A sum of squares for two coupled anharmonic coordinates

(a) A particle in two dimensions has H = −∇² + V with V = x⁴/4 + x³y/4 + y⁴ (ħ²/2m = 1). E₀ is its lowest energy. Enclose E₀ between a sum of squares and a Gaussian.
(b) As in (a), with V = 4x⁴ + x³y/4 + y⁴.
(c) As in (a), with V = 9x⁴ + x³y/4 + y⁴.

Bounds are rounded outwards (lower ones down, upper ones up). Gaps and percentages come from the rounded numbers as printed.

(a) For any real vector field W, H = ΣAᵢ†Aᵢ + U with Aᵢ = ∂ᵢ + Wᵢ and U = V + div W − |W|². So E₀ ≥ min U.

W = (x/2, y/2) has div W = 1 and |W|² = x²/4 + y²/4, so
  U = x⁴/4 + x³y/4 + y⁴ − x²/4 − y²/4 + 1
    = (1/4)(x² + xy/2 − y² − 1/2)² + (3/4)(xy/6 + y² − 1/3)² + (5/12)(xy + 1/4)² + 53/64
and E₀ ≥ 53/64 > 0.828.

W = (x/2, y) has div W = 3/2 and |W|² = x²/4 + y², so
  U = x⁴/4 + x³y/4 + y⁴ − x²/4 − y² + 3/2
    = (1/4)(x² + xy/2 − 2y²/3 − 1/2)² + (8/9)(3xy/32 + y² − 21/32)² + (101/384)(xy + 45/101)² + 405/404
and E₀ ≥ 405/404 > 1.002.

W = (x/2 + y/20, x/20 + y) has div W = 3/2 and |W|² = 101x²/400 + 3xy/20 + 401y²/400, so
  U = x⁴/4 + x³y/4 + y⁴ − 101x²/400 − 3xy/20 − 401y²/400 + 3/2
    = (1/4)(x² + xy/2 − 2y²/5 − 101/200)² + (24/25)(5xy/96 + y² − 2207/3840)² + (259/1920)(xy + 1/8)² + 142979/128000
and E₀ ≥ 142979/128000 > 1.117.

Upper bound. Let ψ² be Gaussian with covariance C = [[α, κ], [κ, β]] and mean 0, so that its kinetic energy is tr C⁻¹/4. Here ⟨V⟩ = 3α²/4 + 3ακ/4 + 3β². With α = 2/3, β = 1/3 and κ = 0, E₀ ≤ (3/8 + 3/4) + (1/3 + 1/3) = 43/24 < 1.792.

So 1.117 ≤ E₀ ≤ 1.792, a gap of 39% of the zero-point energy. Numerically (uncertified) E₀ ≈ 1.7196. On the same scale the lower bounds 0.828, 1.002 and 1.117 miss it by 52%, 42% and 35%, and the upper by 4.2%.

(b) W = (x, y) has div W = 2 and |W|² = x² + y², so
  U = 4x⁴ + x³y/4 + y⁴ − x² − y² + 2
    = 4(x² + xy/32 − y²/8 − 1/8)² + (15/16)(xy/60 + y² − 3/5)² + (239/240)(xy + 6/239)² + 1529/956
and E₀ ≥ 1529/956 > 1.59.

W = (3x/2, y) has div W = 5/2 and |W|² = 9x²/4 + y², so
  U = 4x⁴ + x³y/4 + y⁴ − 9x²/4 − y² + 5/2
    = 4(x² + xy/32 − y²/16 − 9/32)² + (63/64)(xy/126 + y² − 73/126)² + (125/252)(xy + 2/25)² + 37/20
and E₀ ≥ 37/20 = 1.85.

Upper bound. Here ⟨V⟩ = 12α² + 3ακ/4 + 3β². With α = 1/5, β = 2/5 and κ = 0, E₀ ≤ (5/4 + 5/8) + (12/25 + 12/25) = 567/200 < 2.84.

So 1.85 ≤ E₀ ≤ 2.84, a gap of 36% of the zero-point energy. Numerically (uncertified) E₀ ≈ 2.743. On the same scale the lower bounds 1.59 and 1.85 miss it by 42% and 33%, and the upper by 3.5%.

(c) W = (x, y) has div W = 2 and |W|² = x² + y², so
  U = 9x⁴ + x³y/4 + y⁴ − x² − y² + 2
    = 9(x² + xy/72 − y²/36 − 1/18)² + (143/144)(xy/286 + y² − 74/143)² + (285/572)(xy + 1/57)² + 389/228
and E₀ ≥ 389/228 > 1.70.

W = (2x, y) has div W = 3 and |W|² = 4x² + y², so
  U = 9x⁴ + x³y/4 + y⁴ − 4x² − y² + 3
    = 9(x² + xy/72 − y²/36 − 2/9)² + (143/144)(xy/286 + y² − 80/143)² + (285/572)(xy + 17/285)² + 2557/1140
and E₀ ≥ 2557/1140 > 2.24.

Upper bound. Here ⟨V⟩ = 27α² + 3ακ/4 + 3β². With α = 1/6, β = 1/3 and κ = 0, E₀ ≤ (3/2 + 3/4) + (3/4 + 1/3) = 10/3 < 3.34.

So 2.24 ≤ E₀ ≤ 3.34, a gap of 34% of the zero-point energy. Numerically (uncertified) E₀ ≈ 3.266. On the same scale the lower bounds 1.70 and 2.24 miss it by 48% and 31%, and the upper by 2.3%.